A lower bound from an effective Hamiltonian: 6 electrons in 6 orbitals of the molecule CB=CCC with its C4–C5 bond stretched to 3.80 Å

The molecule C₄H₉B (SMILES CB=CCC, with its heavy atoms numbered from the left), with its C4–C5 bond stretched from 1.53 to 3.80 Å. Bond lengths in Å: C3–C4 1.51; C4–H10, C4–H11 1.09. We keep 6 electrons in 6 delocalized RHF/6-31G* orbitals, named by their main parts, and freeze the other 32. Filled in the mean field: 1 = σ(C4–H10) + σ(C4–H11), 2 = σ(C4–H10) − σ(C4–H11), 3 = σ(C4–C5). Empty: 4 = σ*(C3–C4–C5), 5 = σ*(C4–H11) + σ*(C4–H10), 6 = σ*(C4–H11) − σ*(C4–H10).
H = Σ h_pq E_pq + ½ Σ (pq|rs) (E_pq E_rs − δ_qr E_ps), where E_pq = a†_p↑ a_q↑ + a†_p↓ a_q↓. It is defined by these rounded integrals, in millihartree, with h_pq = h_qp and (pq|rs) = (qp|rs) = (rs|pq). Any others are small, and are set to zero.
h11 = −2832, h22 = −2510, h33 = −1564, h44 = −1764, h55 = −1796, h66 = −1769, h12 = −1, h13 = 13, h14 = −37, h15 = −297, h16 = 30, h23 = 3, h25 = 21, h26 = 198, h34 = −459, h35 = 39, h36 = −1, h45 = −5, h46 = −6, h56 = 7
(11|11) = 601, (11|22) = 537, (11|33) = 258, (11|44) = 353, (11|55) = 554, (11|66) = 520, (22|22) = 530, (22|33) = 249, (22|44) = 335, (22|55) = 507, (22|66) = 521, (33|33) = 355, (33|44) = 334, (33|55) = 242, (33|66) = 255, (44|44) = 378, (44|55) = 331, (44|66) = 350, (55|55) = 554, (55|66) = 504, (66|66) = 550
(12|12) = 146, (13|13) = 20, (14|14) = 38, (15|15) = 109, (16|16) = 53, (23|23) = 8, (24|24) = 14, (25|25) = 68, (26|26) = 117, (34|34) = 153, (35|35) = 10, (36|36) = 11, (45|45) = 21, (46|46) = 20, (56|56) = 101
(11|12) = 2, (11|13) = −14, (11|14) = −2, (11|15) = 93, (11|16) = −9, (11|24) = 2, (11|25) = −4, (11|26) = −31, (11|34) = 142, (11|35) = −7, (11|45) = 9, (11|56) = −6, (22|13) = −12, (22|14) = −4, (22|15) = 44, (22|16) = −3, (22|25) = −4, (22|26) = −36, (22|34) = 130, (22|35) = −6, (22|45) = 8, (22|46) = 3, (33|13) = 16, (33|14) = 21, (33|15) = 33, (33|16) = −4, (33|24) = −2, (33|25) = −3, (33|26) = −39, (33|34) = −49, (33|45) = −7, (44|12) = −3, (44|13) = 18, (44|14) = 30, (44|15) = 64, (44|16) = −8, (44|23) = −2, (44|24) = −2, (44|25) = −5, (44|26) = −69, (44|34) = 36, (44|35) = −6, (44|45) = −7, (44|56) = 3, (55|12) = −20, (55|13) = −22, (55|14) = −16, (55|15) = 71, (55|16) = −15, (55|23) = 3, (55|24) = 6, (55|25) = 10, (55|26) = −13, (55|34) = 130, (55|35) = −9, (55|36) = 5, (55|45) = 5, (55|46) = 8, (55|56) = 14, (66|12) = 21, (66|13) = −5, (66|14) = 5, (66|15) = 46, (66|16) = 3, (66|23) = −2, (66|24) = −2, (66|25) = −17, (66|26) = −53, (66|34) = 139, (66|35) = −7, (66|36) = −3, (66|45) = 5, (66|46) = −3, (66|56) = −17
(12|14) = 3, (12|16) = 25, (12|23) = −8, (12|24) = −11, (12|25) = −55, (12|26) = 9, (12|35) = −4, (12|36) = −26, (12|45) = −7, (12|46) = −35, (12|56) = −107, (13|14) = 27, (13|15) = 4, (13|24) = −2, (13|25) = −3, (13|26) = −19, (13|34) = 5, (13|35) = 5, (13|45) = 9, (13|46) = −2, (14|15) = 13, (14|23) = −2, (14|24) = −2, (14|25) = −6, (14|26) = −28, (14|34) = 15, (14|35) = 7, (14|36) = −2, (14|45) = 13, (14|46) = −4, (14|56) = −3, (15|16) = −6, (15|23) = −2, (15|24) = −4, (15|25) = −11, (15|26) = −77, (15|34) = 37, (15|35) = −16, (15|45) = −17, (15|56) = −6, (16|23) = −12, (16|24) = −16, (16|25) = −50, (16|26) = 13, (16|34) = −5, (16|36) = −3, (16|46) = −3, (16|56) = −39, (23|24) = 10, (23|25) = 8, (23|36) = −3, (23|46) = −4, (23|56) = 11, (24|25) = 12, (24|26) = 3, (24|36) = −4, (24|46) = −6, (24|56) = 15, (25|26) = 3, (25|34) = −3, (25|35) = 4, (25|36) = 13, (25|45) = 6, (25|46) = 17, (25|56) = 60, (26|34) = −37, (26|35) = 16, (26|45) = 18, (26|56) = −11, (34|35) = −10, (34|45) = 3, (35|45) = 13, (35|56) = 3, (36|46) = 14, (36|56) = 18, (45|46) = 2, (45|56) = 6, (46|56) = 25

The aim is a lower bound on the lowest singlet level from a small matrix. The search is for the few configurations that have to be treated exactly. The exact low levels and their states were computed first, by diagonalization. No proof relies on them, but they were used to pose the problem, and help to choose where to start, which bounds to try or keep and when to stop. A ket such as |22ud00⟩ is the normalized, spin-adapted configuration with those occupations n1, n2, …, where u and d are single electrons that raise and lower the running spin by ½ (Condon–Shortley phases, creators in orbital order). Numbers are shown rounded, so 0.00 need not be exactly zero, and bounds are rounded outwards. Any number whose inputs aren't all shown comes from unrounded values, and a list of the lowest or largest may stop within a tie.

Setting up
E₁ ≤ E₂ ≤ … are the levels of H on the 175 singlet configurations of 6 electrons.
Measure energies from ⟨222000|H|222000⟩ = 2h11 + 2h22 + 2h33 + (11|11) + (22|22) + (33|33) + 4(11|22) + 4(11|33) + 4(22|33) − 2(12|12) − 2(13|13) − 2(23|23) = −2·2832 − 2·2510 − 2·1564 + 601 + 530 + 355 + 4·537 + 4·258 + 4·249 − 2·146 − 2·20 − 2·8 = −8498. The mean field of |222000⟩, F_pq = h_pq + Σ_r n_r [(pq|rr) − ½(pr|rq)], has F11 = −807, F22 = −562, F33 = −223, F44 = 75, F55 = 623 and F66 = 642, with the rest at most 3 in size.
The lowest diagonal energies:
  |222000⟩ at 0
  ⟨22ud00|H|22ud00⟩ = F44 − F33 − (33|44) + 2(34|34) = 75 + 223 − 334 + 2·153 = 270 (σ(C4–C5) → σ*(C3–C4–C5))
  ⟨220200|H|220200⟩ = 2F44 − 2F33 + (33|33) + (44|44) − 4(33|44) + 2(34|34) = 2·75 + 2·223 + 355 + 378 − 4·334 + 2·153 = 299 (σ(C4–C5)² → σ*(C3–C4–C5)²)
  ⟨2u2d00|H|2u2d00⟩ = F44 − F22 − (22|44) + 2(24|24) = 75 + 562 − 335 + 2·14 = 330

Round 1
Gershgorin's theorem, with positive weights w, comes from a square (w_g c_f ± w_f c_g)² in the amplitudes of each two coupled configurations. Outside a chosen model space, it puts H above the diagonal matrix G_f = H_ff − R_f/w_f, with R_f = Σ |H_fg| w_g over the others outside. If the model space has m configurations, then by min-max level m + 1 is at least the lowest row G_f.
Take |222000⟩ as the model space. To reach a target t, start at w = 1 and keep raising each weight to the first whole number above R_f/(H_ff − t).
Take the target t = 0.2 H_ff − 300, the best for the fold below of ten that were tried, each raised by bisection as far as limited weights allow. 40 rows fall short, the worst needing 1493/516 = 2.9 for |22ud00⟩, 1286/539 = 2.4 for |220200⟩ and 1089/564 = 1.9 for |2u2d00⟩. The weights settle at 38 for |22ud00⟩; 33 for |220200⟩; 21 for |2udu0d⟩; 20 for |2uud0d⟩; 17 for |22u0d0⟩, |u2dud0⟩ and |2u020d⟩; 2 to 16 for 167 more. For example:
  |22ud00⟩: 270 − (118.8·33 to |220200⟩ + 127·12 to |ududud⟩ + 14063 to 62 others)/38 = −243
Let i and j run over a model space, and on the span of the other configurations let H be at least a diagonal matrix with entries b_f > e. Completing the square in their amplitudes folds them into the effective Hamiltonian M_ij = H_ij − Σ_f H_if H_fj/(b_f − e) (Löwdin's partitioning). As H − e has no more negative eigenvalues than M − e, and M falls as e rises, level k is at least the lesser of e and M's k-th eigenvalue.
Fold into |222000⟩, with b_f = 0.2 H_ff − 300 and e = −364. This e is a round value near the best one, which was found numerically. The largest terms:
  |220200⟩: coupling 153; H_ff = 299, b_f − e = 124
  |202002⟩: coupling 117; H_ff = 1638, b_f − e = 392
  |ud20ud⟩: coupling 127; H_ff = 1993.5, b_f − e = 463
  |022020⟩: coupling 109; H_ff = 2017, b_f − e = 467
Then:
  M11 = 0 − 153²/124 − 117²/392 − 127²/463 − … = −365.84
So E₁ ≥ −365.9.
A configuration with the coupling v to M's eigenvector costs the bound v²/(b_f − e), against a second-order estimate of v²/(H_ff − e). Moving it into the model space should save about the difference, but moving in a low configuration may instead raise every b_f.
Candidates:
  |22ud00⟩: H_ff = 270, v = −1.4, cost 0.017, estimate 0.003
  |220200⟩: H_ff = 299, v = 153, cost 189, estimate 35
  |202002⟩: H_ff = 1638, v = 117, cost 35, estimate 6.8
Moving in each one, with a new scan of the targets for each:
  |22ud00⟩, with t = 0.2 H_ff − 210: E₁ ≥ −328
  |220200⟩, with t = 0.2 H_ff − 240: E₁ ≥ −268
  |202002⟩, with t = 0.2 H_ff − 300: E₁ ≥ −355

Round 2
Take |222000⟩ and |220200⟩ as the model space.
Take the target t = 0.2 H_ff − 240. 49 rows fall short, the worst needing 1375/456 = 3.0 for |22ud00⟩, 1089/504 = 2.2 for |2u2d00⟩ and 1110/559 = 2.0 for |2ud200⟩. The weights settle at 40 for |22ud00⟩; 24 for |2udu0d⟩; 22 for |2uud0d⟩; 21 for |22u0d0⟩; 20 for |2u2d00⟩ and |u2dud0⟩; 2 to 19 for 167 more. For example:
  |22ud00⟩: 270 − (127·14 to |ududud⟩ + 117·14 to |20ud02⟩ + 14387 to 61 others)/40 = −175
Fold into |222000⟩ and |220200⟩, with b_f = 0.2 H_ff − 240 and e = −268. The largest terms:
  |22ud00⟩: couplings −1.4, 119; H_ff = 270, b_f − e = 82
  |202002⟩: couplings 117, 0; H_ff = 1638, b_f − e = 356
  |200202⟩: couplings 0, 117; H_ff = 1967, b_f − e = 421
  |ud20ud⟩: couplings 127, 0; H_ff = 1993.5, b_f − e = 427
  |ud02ud⟩: couplings 0, 127; H_ff = 2302.5, b_f − e = 488.5
Then:
  M11 = 0 − 117²/356 − 127²/427 − 109²/431 − … = −195.9
  M22 = 299 − 119²/82 − 127²/488.5 − 117²/421 − … = −80.8
  M12 = 153 − 57·64/242 − 52·64/280 − 41·29/194 + … = 114.2
M's lower triangle:
  |222000⟩: −195.95
  |220200⟩: 114.2, −80.8
Its eigenvalues are −266.3 and −10.5. So E₁ ≥ −268.
The eigenvector for E₁ is (0.85, −0.52). Candidates:
  |22ud00⟩: H_ff = 270, v = −63.5, cost 49, estimate 7.5
  |2u2d00⟩: H_ff = 330, v = −3.6, cost 0.14, estimate 0.022
  |202002⟩: H_ff = 1638, v = 100, cost 28, estimate 5.2
  |ud20ud⟩: H_ff = 1993.5, v = 108, cost 27, estimate 5.2
Moving in each pair, with a new scan of the targets for each:
  |22ud00⟩ and |2u2d00⟩, with t = 0.3 H_ff − 290: E₁ ≥ −217
  |22ud00⟩ and |202002⟩, with t = 0.3 H_ff − 300: E₁ ≥ −206
  |22ud00⟩ and |ud20ud⟩, with t = 0.3 H_ff − 300: E₁ ≥ −219
  |2u2d00⟩ and |202002⟩, with t = 0.2 H_ff − 230: E₁ ≥ −253
  |2u2d00⟩ and |ud20ud⟩, with t = 0.2 H_ff − 230: E₁ ≥ −263
  |202002⟩ and |ud20ud⟩, with t = 0.2 H_ff − 230: E₁ ≥ −250

Round 3
Take |222000⟩, |220200⟩, |22ud00⟩ and |202002⟩ as the model space.
Take the target t = 0.3 H_ff − 300. 54 rows fall short, the worst needing 1088/531 = 2.0 for |2u2d00⟩, 1107/579 = 1.9 for |2ud200⟩ and 1627/882 = 1.8 for |2udu0d⟩. The weights settle at 34 for |2udu0d⟩; 31 for |22u0d0⟩; 30 for |2u2d00⟩ and |2uud0d⟩; 29 for |2ud200⟩ and |u2dud0⟩; 27 for |u2d200⟩; 3 to 26 for 164 more. For example:
  |2udu0d⟩: 831.5 − (212·30 to |2uud0d⟩ + 68.5·29 to |u2dud0⟩ + 21362 to 89 others)/34 = −42
Fold into |222000⟩, |220200⟩, |22ud00⟩ and |202002⟩, with b_f = 0.3 H_ff − 300 and e = −206. The largest terms:
  |2uud0d⟩: couplings −57, −64, −33, −64; H_ff = 1070.5, b_f − e = 227
  |2u020d⟩: couplings 0, −81, −70, 0; H_ff = 1231, b_f − e = 275
  |200202⟩: couplings 0, 117, 0, 153; H_ff = 1967, b_f − e = 496
  |uu20dd⟩: couplings 47, 0, 0, 133; H_ff = 1846.5, b_f − e = 460
  |ud20ud⟩: couplings 127, 0, 0, −137; H_ff = 1993.5, b_f − e = 504
  |022002⟩: couplings 53, 0, 0, 146; H_ff = 2075, b_f − e = 528.5
Then:
  M11 = 0 − 127²/504 − 109²/511 − 57²/227 − … = −151.9
  M22 = 299 − 117²/496 − 127²/597 − 81²/275 − … = 109.9
  M33 = 270 − 117²/483 − 127²/587 − 70²/181 − … = 58.4
  M44 = 1638 − 153²/496 − 146²/528.5 − 133²/460 − … = 1364.9
  M24 = 0 − 117·153/496 − 64·64/227 − 29·29/155 + … = −60.9
M's lower triangle:
  |222000⟩: −151.91
  |220200⟩: 110.0, 109.9
  |22ud00⟩: −23.4, 63.9, 58.4
  |202002⟩: 81.1, −60.9, −27.0, 1364.89
Its eigenvalues are −205.1, 41.1, 172.9 and 1372.35. So E₁ ≥ −206.

A trial state for E₁
Let ψ be the normalized lowest state in a trial space of selected configurations, with the mean μ (an upper bound), the residual r = (H − μ)ψ and the variance σ² = |r|². Select |222000⟩, |220200⟩, |22ud00⟩ and |202002⟩. Then μ = −77.9997 and σ² = 51700. Here ψ = 0.90|222000⟩ − 0.41|220200⟩ + 0.14|22ud00⟩ − 0.06|202002⟩.

Result
So E₁ lies in [−206, −77.9], a window of 128.1. Diagonalization gives E₁ = −109.0 and E₂ = 161 (computed).

A second case: two C–C σ bonds of the molecule CB=CCC

The molecule C₄H₉B (SMILES CB=CCC, with its heavy atoms numbered from the left). Bond lengths in Å: C3–C4 1.51; C4–C5 1.53. We keep 4 electrons in 4 localized RHF/6-31G orbitals, and freeze the other 34. Filled in the mean field: 1 = σ(C3–C4), 2 = σ(C4–C5). Empty: 3 = σ*(C4–C5), 4 = σ*(C3–C4).
Now H has these integrals:
h11 = −2141, h22 = −2130, h33 = −1240, h44 = −1233, h12 = −143, h13 = −47, h14 = 159, h23 = −175, h24 = 50, h34 = 34
(11|11) = 675, (11|22) = 392, (11|33) = 402, (11|44) = 631, (22|22) = 678, (22|33) = 619, (22|44) = 412, (33|33) = 614, (33|44) = 426, (44|44) = 638
(12|12) = 15, (13|13) = 17, (14|14) = 152, (23|23) = 151, (24|24) = 18, (34|34) = 23
(11|12) = 18, (11|13) = 3, (11|14) = 8, (11|23) = 93, (11|24) = −27, (11|34) = −11, (22|12) = 19, (22|13) = 26, (22|14) = −91, (22|23) = 3, (22|24) = −5, (22|34) = −11, (33|12) = 13, (33|13) = 19, (33|14) = −98, (33|23) = 7, (33|24) = −2, (33|34) = −4, (44|12) = 13, (44|13) = 1, (44|14) = −2, (44|23) = 105, (44|24) = −20, (44|34) = −5
(12|13) = 14, (12|14) = −9, (12|23) = 8, (12|24) = −14, (12|34) = −16, (13|14) = −5, (13|23) = −3, (13|24) = −14, (13|34) = −18, (14|23) = −42, (14|24) = −3, (14|34) = −6, (23|24) = −5, (23|34) = 5, (24|34) = 18

The aim is a lower bound on the lowest singlet level from a small matrix. The search is for the few configurations that have to be treated exactly. Again the exact levels and states were used to pose the problem, and help to choose where to start, which bounds to try or keep and when to stop.

Setting up
E₁ ≤ E₂ ≤ … are the levels of H on the 20 singlet configurations of 4 electrons.
Measure energies from ⟨2200|H|2200⟩ = 2h11 + 2h22 + (11|11) + (22|22) + 4(11|22) − 2(12|12) = −2·2141 − 2·2130 + 675 + 678 + 4·392 − 2·15 = −5651. The mean field of |2200⟩ has F11 = −697, F22 = −683, F33 = 634, F44 = 683 and F12 = −106, with the rest at most 1 in size.
The lowest diagonal energies:
  |2200⟩ at 0
  ⟨u2d0|H|u2d0⟩ = F33 − F11 − (11|33) + 2(13|13) = 634 + 697 − 402 + 2·17 = 963 (σ(C3–C4) → σ*(C4–C5))
  ⟨2u0d|H|2u0d⟩ = F44 − F22 − (22|44) + 2(24|24) = 683 + 683 − 412 + 2·18 = 990 (σ(C4–C5) → σ*(C3–C4))
  |2ud0⟩ at 1000, |u20d⟩ at 1053

Round 1
Take |2200⟩ as the model space. Equal weights give:
  |u2d0⟩: 963 − (125 to |02ud⟩ + 100 to |ud20⟩ + 87 to |2ud0⟩ + 168.5 to 13 others) = 482.5
  |2u0d⟩: 990 − (120 to |20ud⟩ + 102 to |ud02⟩ + 87 to |u20d⟩ + 166 to 13 others) = 515
  |2ud0⟩: 1000 − (152 to |0ud2⟩ + 87 to |u2d0⟩ + 70 to |u02d⟩ + 179 to 13 others) = 512
The other 16 rows are at least 549. So E₂ ≥ 482. Ten targets for unequal weights were also tried in the fold below, but gain little or nothing. Solving numerically puts the best energy e for the fold below near −39. For comparison, first take e = 0.
Fold into |2200⟩, with b_f = G_f and e = 0. The largest terms:
  |2020⟩: coupling 151; H_ff = 1752, b_f − e = 1264
  |uudd⟩: coupling −48; H_ff = 1920, b_f − e = 1339
  |udud⟩: coupling 56; H_ff = 1658, b_f − e = 895
  |0202⟩: coupling 152; H_ff = 1853, b_f − e = 1346
Then:
  M11 = 0 − 151²/1264 − 152²/1346 − 56²/895 − … = −40.9
So E₁ ≥ −40.9. As e falls from 0, M rises at the rate Σ H_1f²/(b_f − e)² = 0.032 at first, so the two meet below −41/1.03 = −39, rounded up.
Fold into |2200⟩, with b_f = G_f and e = −39. The largest terms:
  |2020⟩: coupling 151; H_ff = 1752, b_f − e = 1303
  |uudd⟩: coupling −48; H_ff = 1920, b_f − e = 1378
  |udud⟩: coupling 56; H_ff = 1658, b_f − e = 934
  |0202⟩: coupling 152; H_ff = 1853, b_f − e = 1385
Then:
  M11 = 0 − 151²/1303 − 152²/1385 − 56²/934 − … = −39.64
So E₁ ≥ −39.7.
Candidates:
  |2ud0⟩: H_ff = 1000, v = 0, cost 0, estimate 0
  |2020⟩: H_ff = 1752, v = 151, cost 17, estimate 13
  |u2d0⟩: H_ff = 963, v = 0, cost 0, estimate 0
  |udud⟩: H_ff = 1658, v = 56, cost 3.4, estimate 1.8
  |0202⟩: H_ff = 1853, v = 152, cost 17, estimate 12
Moving in each pair, with a new scan of the targets for each, but keeping equal weights where they do nearly as well:
  |2ud0⟩ and |2020⟩, with equal weights: E₁ ≥ −34.53
  |2ud0⟩ and |u2d0⟩, with equal weights: E₁ ≥ −39.16
  |2ud0⟩ and |udud⟩, with equal weights: E₁ ≥ −37.03
  |2ud0⟩ and |0202⟩, with equal weights: E₁ ≥ −34.75
  |2020⟩ and |u2d0⟩, with equal weights: E₁ ≥ −34.35
  |2020⟩ and |udud⟩, with equal weights: E₁ ≥ −32.43
  |2020⟩ and |0202⟩, with t = 0.9 H_ff − 320: E₁ ≥ −29.36
  |u2d0⟩ and |udud⟩, with equal weights: E₁ ≥ −36.86
  |u2d0⟩ and |0202⟩, with equal weights: E₁ ≥ −34.60
  |udud⟩ and |0202⟩, with equal weights: E₁ ≥ −32.70

Round 2
Take |2200⟩, |2020⟩ and |0202⟩ as the model space.
Take the target t = 0.9 H_ff − 320. Five rows fall short, the worst needing 483/420 = 1.15 for |2ud0⟩, 488/425 = 1.1 for |u20d⟩ and 743/486 = 1.5 for |udud⟩. The weights settle at 39 for |udud⟩; 30 for |u2d0⟩ and |2u0d⟩; 29 for |2ud0⟩ and |u20d⟩; 28 for |20ud⟩ and |02ud⟩; 11 to 26 for 10 more. For example:
  |udud⟩: 1658 − (232·26 to |uudd⟩ + 136·28 to |20ud⟩ + 8935 to 14 others)/39 = 1177
Fold into |2200⟩, |2020⟩ and |0202⟩, with b_f = 0.9 H_ff − 320 and e = −29.36. The largest terms:
  |ud20⟩: couplings 4.2, −136, 0; H_ff = 1795, b_f − e = 1325
  |uudd⟩: couplings −48, −73, −73; H_ff = 1920, b_f − e = 1437
  |udud⟩: couplings 56, 10, 10; H_ff = 1658, b_f − e = 1202
  |ud02⟩: couplings 4.2, 0, −134; H_ff = 1875, b_f − e = 1397
  |0022⟩: couplings 0, 152, 151; H_ff = 3615, b_f − e = 2963
Then:
  M11 = 0 − 56²/1202 − 48²/1437 − 18²/1902 − … = −4.67
  M22 = 1752 − 136²/1325 − 152²/2963 − 73²/1437 − … = 1725.32
  M33 = 1853 − 134²/1397 − 151²/2963 − 73²/1437 − … = 1826.82
  M23 = 0 − 152·151/2963 − 73·73/1437 − 15·23/1849 + … = −12.28
  M13 = 152 − 48·73/1437 − 56·10/1202 + 4.2·134/1397 + … = 149.18
M's lower triangle:
  |2200⟩: −4.67
  |2020⟩: 148.25, 1725.32
  |0202⟩: 149.18, −12.28, 1826.82
Its eigenvalues are −29.35, 1737.93 and 1838.89. So E₁ ≥ −29.36.
The eigenvector for E₁ is (0.99, −0.08, −0.08). Candidates:
  |2ud0⟩: H_ff = 1000, v = −0.48, cost 0.000, estimate 0.000
  |u2d0⟩: H_ff = 963, v = 1.6, cost 0.005, estimate 0.003
  |ud20⟩: H_ff = 1795, v = 15.7, cost 0.19, estimate 0.135
  |uudd⟩: H_ff = 1920, v = −36.2, cost 0.91, estimate 0.67
  |udud⟩: H_ff = 1658, v = 54, cost 2.4, estimate 1.7
Moving in each pair, with a new scan of the targets for each, but keeping equal weights where they do nearly as well:
  |2ud0⟩ and |u2d0⟩, with t = 0.9 H_ff − 270: E₁ ≥ −29.20
  |2ud0⟩ and |ud20⟩, with t = 0.9 H_ff − 270: E₁ ≥ −29.16
  |2ud0⟩ and |uudd⟩, with equal weights: E₁ ≥ −28.79
  |2ud0⟩ and |udud⟩, with equal weights: E₁ ≥ −28.13
  |u2d0⟩ and |ud20⟩, with t = 0.9 H_ff − 280: E₁ ≥ −29.19
  |u2d0⟩ and |uudd⟩, with equal weights: E₁ ≥ −28.74
  |u2d0⟩ and |udud⟩, with equal weights: E₁ ≥ −28.11
  |ud20⟩ and |uudd⟩, with equal weights: E₁ ≥ −28.72
  |ud20⟩ and |udud⟩, with equal weights: E₁ ≥ −28.09
  |uudd⟩ and |udud⟩, with equal weights: E₁ ≥ −28.10

Round 3
Take |2200⟩, |2020⟩, |0202⟩, |ud20⟩ and |udud⟩ as the model space. Equal weights give:
  |u2d0⟩: 963 − (125 to |02ud⟩ + 87 to |2ud0⟩ + 23 to |0220⟩ + 98 to 9 others) = 630
  |2u0d⟩: 990 − (120 to |20ud⟩ + 102 to |ud02⟩ + 87 to |u20d⟩ + 101 to 9 others) = 580
  |2ud0⟩: 1000 − (152 to |0ud2⟩ + 87 to |u2d0⟩ + 70 to |u02d⟩ + 150.15 to 10 others) = 540.85
The other 12 rows are at least 580. So E₆ ≥ 540.
Fold into |2200⟩, |2020⟩, |0202⟩, |ud20⟩ and |udud⟩, with b_f = G_f and e = −28.09. The largest terms:
  |20ud⟩: couplings −7.1, 18, 0, −18, −136; H_ff = 1917, b_f − e = 1608
  |u2d0⟩: couplings 0, −11, −8.5, 100, −28; H_ff = 963, b_f − e = 658
  |uudd⟩: couplings −48, −73, −73, 0, −232; H_ff = 1920, b_f − e = 1745
  |ud02⟩: couplings 4.2, 0, −134, 23, 17; H_ff = 1875, b_f − e = 1441
  |02ud⟩: couplings −7.1, 0, 17, 10, −134; H_ff = 1938, b_f − e = 1621
  |0022⟩: couplings 0, 152, 151, −4.2, 56; H_ff = 3615, b_f − e = 3420
Then:
  M11 = 0 − 48²/1745 − 18²/2107 − 17²/2180 − … = −1.71
  M22 = 1752 − 152²/3420 − 73²/1745 − 23²/2107 − … = 1741.11
  M33 = 1853 − 134²/1441 − 151²/3420 − 73²/1745 − … = 1829.05
  M44 = 1795 − 100²/658 − 134²/2180 − 124²/2397 − … = 1763.34
  M25 = 10 − 73·232/1745 − 152·56/3420 + 18·136/1608 + … = −1.33
M's lower triangle:
  |2200⟩: −1.712
  |2020⟩: 148.745, 1741.109
  |0202⟩: 150.10, −10.44, 1829.05
  |ud20⟩: 5.18, −133.643, 4.08, 1763.34
  |udud⟩: 48.58, −1.33, −0.25, 18.84, 1600.18
Its eigenvalues are −28.09, 1593.74, 1632.96, 1841.33 and 1892.03. So E₁ ≥ −28.09.

A trial state for E₁
Select |2200⟩, |2020⟩, |0202⟩, |ud20⟩ and |udud⟩. Then μ = −26.99 and σ² = 2280. Here ψ = 0.99|2200⟩ − 0.08|2020⟩ − 0.08|0202⟩ − 0.03|udud⟩ − 0.01|ud20⟩.
The largest |r| are 29 on |uudd⟩, 27 on |0022⟩ and 15 on |0220⟩. Add all above 10, which takes the trial space from five to 10 configurations. Then μ = −27.9 and σ² = 70.7.

Result
So E₁ lies in [−28.09, −27.9], a window of 0.19. Diagonalization gives E₁ = −27.9835 and E₂ = 848 (computed).